Ground-state bootstrap of a Kerr oscillator and one linear mode with one-photon driving

Bosonic modes a and b have, with no cut-off on the number of quanta,
  H = a†²a² − 4a†a − 0.25(a† + a) + 2b†b − 0.5(a†b + b†a).
Bound its lowest eigenvalue E₀ on both sides.

Bounds, including derived ones, are rounded outwards (lower ones down, upper ones up). Widths, growth factors and percentages come from the printed numbers, and keep two significant digits.

Means are taken in a ground state, averaged over complex conjugation, so they are real. The equations of motion are
  [a, H] = 2a†a² − 4a − 0.5b − 0.25
  [b, H] = −0.5a + 2b
Stationarity, ⟨[O, H]⟩ = 0, gives
  O = a: 2⟨a†a²⟩ − 4⟨a⟩ − 0.5⟨b⟩ − 0.25 = 0
  O = b: −0.5⟨a⟩ + 2⟨b⟩ = 0
  O = a²: 4⟨a†a³⟩ − 6⟨a²⟩ − ⟨ab⟩ − 0.5⟨a⟩ = 0
  O = a†b: −2⟨a†b†a²⟩ − 0.5⟨a†a⟩ + 6⟨b†a⟩ + 0.5⟨b†b⟩ + 0.25⟨b⟩ = 0
  O = ab: 2⟨a†a²b⟩ − 0.5⟨a²⟩ − 2⟨ab⟩ − 0.5⟨b²⟩ − 0.25⟨b⟩ = 0
No operator lowers the ground energy, so ⟨O†[H, O]⟩ ≥ 0:
  O = a: −2⟨a†²a²⟩ + 4⟨a†a⟩ + 0.5⟨b†a⟩ + 0.25⟨a⟩ ≥ 0
  O = a†: 2⟨a†²a²⟩ − 0.5⟨b†a⟩ − 0.25⟨a⟩ − 4 ≥ 0
  O = b: 0.5⟨b†a⟩ − 2⟨b†b⟩ ≥ 0
  O = b†: −0.5⟨b†a⟩ + 2⟨b†b⟩ + 2 ≥ 0
  O = a†a: 0.5⟨b†a⟩ + 0.25⟨a⟩ ≥ 0
  O = a†b: 2⟨a†²b†a²b⟩ + 0.5⟨a†b†a²⟩ − 2⟨a†b†ab⟩ − 0.5⟨b†²ab⟩ − 0.25⟨b†ab⟩ + 0.5⟨b†a⟩ − 6⟨b†b⟩ ≥ 0

For a short certificate, H equals −6.95 + v†Gv, where the positive pivots of G's Gaussian elimination show that it is a sum of squares:
  v = (b, a†a, b†, a, a†, 1), G = [1.9677, −0.168, 0, −0.472, −0.0254, 0.44; −0.168, 1, 0.168, 0.171, −0.171, −2.6; 0, 0.168, 0.0323, 0.0254, −0.028, −0.44; −0.472, 0.171, 0.0254, 0.1557, 0, −0.491; −0.0254, −0.171, −0.028, 0, 0.0443, 0.412; 0.44, −2.6, −0.44, −0.491, 0.412, 6.8734], pivots ≈ 2.0, 0.99, 0.0037, 0.022, 0.0021, 0.028
So E₀ ≥ −6.95. With squares only, the optimum has ⟨(a†a − 2)(a†a − 3)⟩ = −0.036, which no whole number of quanta allows. Imposing (a†a − 1)(a†a − 2) ≥ 0, (a†a − 2)(a†a − 3) ≥ 0 and (a†a − 3)(a†a − 4) ≥ 0, chosen near the mean number of quanta that diagonalization gives, closes 2.8% of its distance from the best upper bound found below.

By themselves, squares O†O with O above weight 2 add nothing, since their leading terms can't cancel. They count in the rows that impose both ⟨O†O⟩ ≥ 0 and ⟨O†[H, O]⟩ ≥ 0, which do not use the products. The weights are 1 for a and 2 for b. The table has the least and greatest ⟨H⟩ that the constraints allow, for all O up to a weight, from exactly checked semidefinite duals. The width between them is relative to 1.79, the best upper bound's gain over the best coherent state, whose energy is about −4.979.

constraints | free moments | lower | upper | width | seconds
squares only | 16 | −6.8569 | none | — | 0.01
squares and such products | 16 | −6.8545 | none | — | 0.02
both, weight 2 | 14 | −6.8569 | −2.92 | 2.2 | 0.03
both, weight 3 | 33 | −6.798 | −6.60 | 0.11 | 0.08
both, weight 4 | 60 | −6.771105 | −6.7692 | 0.0011 | 0.5
both, weight 5 | 102 | −6.77109150 | −6.77109149 | 5.6×10⁻⁹ | 4

A trial state with 30 oscillator states a mode gives E₀ ≤ −6.77109149. With constraints left out at weight 4, each bound's distance from the opposite end of the best interval, [−6.77109150, −6.77109149], grows by the factor in brackets:

restriction | lower | upper
O above weight 2 only annihilates | −6.835 (×4700) | −3.30 (×1800)
O above weight 2 has at most one creation operator | −6.77128 (×14) | −6.45 (×170)
no O above weight 2 mixes modes | −6.789 (×1300) | −6.695 (×40)
⟨O†[H, O]⟩ ≥ 0 only to weight 3, stationarity kept | −6.7782 (×530) | −6.686 (×45)
⟨O†O⟩ only to weight 3 | −6.7767 (×420) | −6.758 (×6.9)

With ⟨H⟩ at most the trial state's energy, the constraints bound other means, beside uncertified values.

mean of | certified at weight 4 | an optimum with squares only
a†a | [2.6215, 2.6228] | 2.60
b†b | [0.11585, 0.11599] | 0.14
a†²a² | [4.5941, 4.5991] | 4.35
a† + a | [2.31017, 2.31071] | 2.02
a†² + a² | [1.21251, 1.21286] | 0.59
a†b + b†a | [1.06649, 1.06750] | 1.18
a†b† + ab | [0.40852, 0.40864] | 0.32
a†b†ab | [0.23547, 0.23572] | not fixed

The best coherent state, rounded to a = 1.5 and b = 0.4, gives E₀ ≤ −4.967. On the Fock states |2, 0⟩, |2, 1⟩, |3, 0⟩, |3, 1⟩, |4, 0⟩,
  H = [−6, 0, −0.25√3, 0, 0; 0, −4, −0.5√3, −0.25√3, 0; −0.25√3, −0.5√3, −6, 0, −0.5; 0, −0.25√3, 0, −4, −1; 0, 0, −0.5, −1, −4],
and the vector (0.63, 0.35, 1, 0.14, 0.24) gives E₀ ≤ −6.690. The ratio ⟨a†²a²⟩/⟨a†a⟩² is in [0.6678, 0.6693], so the number distribution is narrower than Poisson's. The covariance of a†a and b†b is negative, in [−0.06875, −0.06798].